A sum of squares for the Ising model in a tilted field on an infinite chain with bonds up to third neighbours

Each site has a spin ½ with Pauli matrices X, Y, Z, and a string is a product of these. H is the sum of h over all shifts of the site numbers. Enclose the ground-state energy per site, e₀, for
  (a) h = 3Z₁Z₂ − 3Z₁Z₃ + 3Z₁Z₄ − 5X₁ − 2Z₁
  (b) h = −2Z₁Z₂ − 2Z₁Z₃ − 2Z₁Z₄ − 2X₁ − Z₁
  (c) h = −3Z₁Z₂ − Z₁Z₃ − Z₁Z₄ − 3X₁ − 2Z₁

Bounds are rounded outwards (lower ones down, upper ones up). Unless stated otherwise, percentages come from the rounded numbers as printed.

(a) Giving each term its own lowest eigenvalue, e₀ ≥ −16. The aim is to write the energy as a constant plus squares A†A, whose means cannot be negative. H is unchanged by shifts. Average the ground state over them, and write ≃ between operators that then have equal means. In A†A, two strings with real coefficients leave a cross term only if they commute, and a relative factor i reverses that. Take
  A₁ = 10 + 2Z₁Z₄ − 3Z₂Z₄ + 4Z₃Z₄ − 4X₄ − Z₄
    A₁² = 146 + 40Z₁Z₄ − 60Z₂Z₄ + 80Z₃Z₄ − 80X₄ − 20Z₄ − 12Z₁Z₂ + 16Z₁Z₃ − 4Z₁ − 24Z₂Z₃ + 6Z₂ − 8Z₃ ≃ 146 + 40Z₁Z₄ − 44Z₁Z₃ + 44Z₁Z₂ − 80X₁ − 26Z₁
Let W = A₁², and compare it with the energy term by term:
operator | coefficient in W | in 16h
Z₁Z₂ | 44 | 48
Z₁Z₃ | −44 | −48
Z₁Z₄ | 40 | 48
X₁ | −80 | −80
Z₁ | −26 | −32
1 | 146 | 0
So 16h ≃ W − 146 + 4Z₁Z₂ − 4Z₁Z₃ + 8Z₁Z₄ − 6Z₁. As ⟨W⟩ ≥ 0 and no string's mean exceeds 1 in size, e₀ ≥ (−146 − 4 − 4 − 8 − 6)/16 = −21/2 = −10.5.

For an upper bound, take these blocks side by side (unnormalized, with Z = 1 on ↑), repeated every two sites:
  |↑⟩ + 6|↓⟩ on site 1, with ⟨X₁⟩ = 12/37, ⟨Z₁⟩ = −35/37
  7|↑⟩ + |↓⟩ on site 2, with ⟨X₂⟩ = 7/25, ⟨Z₂⟩ = 24/25
A term's mean is the product of its parts' means in the blocks. The terms of h and of its shift by 1 give e₀ ≤ [3·(−35/37)·(24/25) − 3·(−35/37)·(−35/37) + 3·(−35/37)·(24/25) − 5·(12/37) − 2·(−35/37) + 3·(24/25)·(−35/37) − 3·(24/25)·(24/25) + 3·(24/25)·(−35/37) − 5·(7/25) − 2·(24/25)]/2 ≤ −9.6981.

Hence −10.5 ≤ e₀ ≤ −9.6981, a gap of 8.3% of the trial energy's depth below the spectrum's mean (at 0). A ring of 12 sites gives −9.706 (uncertified).

(b) Term by term, e₀ ≥ −9. Average as before. Take
  A₁ = 10 − 10Z₁Z₂ − 2X₁ − 2X₂ − iY₃Z₄ − 2iZ₁Y₄ − 2iZ₂Y₄ + 4iZ₃Y₄
    A₁†A₁ = 233 − 192Z₁Z₂ − 40X₁ − 40X₂ + 8X₁X₂ + 8Y₁Y₄ + 8Y₂Y₄ − 8X₃X₄ − 16Z₁Z₃ − 16Z₂Z₃ ≃ 233 − 208Z₁Z₂ − 80X₁ + 8Y₁Y₄ + 8Y₁Y₃ − 16Z₁Z₃
  A₂ = 5Z₁ − 5Z₃ − iY₁ + iY₃
    A₂†A₂ = 52 − 50Z₁Z₃ − 10X₁ − 10X₃ − 2Y₁Y₃ ≃ 52 − 50Z₁Z₃ − 20X₁ − 2Y₁Y₃
  A₃ = 5 − 5Z₁Z₄ − X₁ + iZ₁Y₄
    A₃†A₃ = 52 − 50Z₁Z₄ − 10X₁ − 10X₄ − 2Y₁Y₄ ≃ 52 − 50Z₁Z₄ − 20X₁ − 2Y₁Y₄
Let W = A₁†A₁ + 4A₂†A₂ + 4A₃†A₃:
operator | in W | in 120h
Z₁Z₂ | −208 | −240
Z₁Z₃ | −16 + 4·(−50) = −216 | −240
Z₁Z₄ | 4·(−50) = −200 | −240
X₁ | −80 + 4·(−20) + 4·(−20) = −240 | −240
Z₁ | 0 | −120
Y₁Y₄ | 8 + 4·(−2) = 0 | 0
Y₁Y₃ | 8 + 4·(−2) = 0 | 0
1 | 233 + 4·52 + 4·52 = 649 | 0
So 120h ≃ W − 649 − 32Z₁Z₂ − 24Z₁Z₃ − 40Z₁Z₄ − 120Z₁. Thus e₀ ≥ (−649 − 32 − 24 − 40 − 120)/120 = −173/24 ≥ −7.2084.

For an upper bound, take the state, repeated every two sites:
  7|↑↑⟩ + |↑↓⟩ + |↓↑⟩ on sites 1 and 2, with ⟨X₁⟩ = ⟨X₂⟩ = 14/51, ⟨Z₁⟩ = ⟨Z₂⟩ = 49/51, ⟨Z₁Z₂⟩ = 47/51
The terms of h and of its shift by 1 give e₀ ≤ [−2·(47/51) − 2·(49/51)·(49/51) − 2·(49/51)·(49/51) − 2·(14/51) − 49/51 − 2·(49/51)·(49/51) − 2·(49/51)·(49/51) − 2·(49/51)·(49/51) − 2·(14/51) − 49/51]/2 ≤ −7.0469.

Hence −7.2084 ≤ e₀ ≤ −7.0469, a gap of 2.3% of the trial energy's depth below the spectrum's mean (at 0). A ring of 12 sites gives −7.154. Of the unrounded lower bound's slack in that ring, in shares rounded to add up, the squares in turn hold 30%, 6%, 7%, and the leftover terms 57%.

(c) Term by term, e₀ ≥ −10. Average as before. Take
  A₁ = 10 − 3Z₁Z₂ − Z₁Z₃ − Z₁Z₄ − 3X₁ − 4Z₁
    A₁² = 136 − 60Z₁Z₂ − 20Z₁Z₃ − 20Z₁Z₄ − 60X₁ − 80Z₁ + 6Z₂Z₃ + 6Z₂Z₄ + 24Z₂ + 2Z₃Z₄ + 8Z₃ + 8Z₄ ≃ 136 − 52Z₁Z₂ − 14Z₁Z₃ − 20Z₁Z₄ − 60X₁ − 40Z₁
  A₂ = X₂ + iZ₁Y₂
    A₂†A₂ = 2 − 2Z₁Z₂
Let W = A₁² + 4A₂†A₂:
operator | in W | in 20h
Z₁Z₂ | −52 + 4·(−2) = −60 | −60
Z₁Z₃ | −14 | −20
Z₁Z₄ | −20 | −20
X₁ | −60 | −60
Z₁ | −40 | −40
1 | 136 + 4·2 = 144 | 0
So 20h ≃ W − 144 − 6Z₁Z₃. Thus e₀ ≥ (−144 − 6)/20 = −15/2 = −7.5.

For an upper bound, take these blocks side by side, repeated every two sites:
  7|↑⟩ + |↓⟩ on site 1, with ⟨X₁⟩ = 7/25, ⟨Z₁⟩ = 24/25
  7|↑⟩ + |↓⟩ on site 2, with ⟨X₂⟩ = 7/25, ⟨Z₂⟩ = 24/25
The terms of h and of its shift by 1 give e₀ ≤ [−3·(24/25)·(24/25) − (24/25)·(24/25) − (24/25)·(24/25) − 3·(7/25) − 2·(24/25) − 3·(24/25)·(24/25) − (24/25)·(24/25) − (24/25)·(24/25) − 3·(7/25) − 2·(24/25)]/2 = −7.368.

Hence −7.5 ≤ e₀ ≤ −7.368, a gap of 1.8% of the trial energy's depth below the spectrum's mean (at 0). A ring of 12 sites gives −7.375. The squares hold 65%, 20%, and the leftover terms 15%.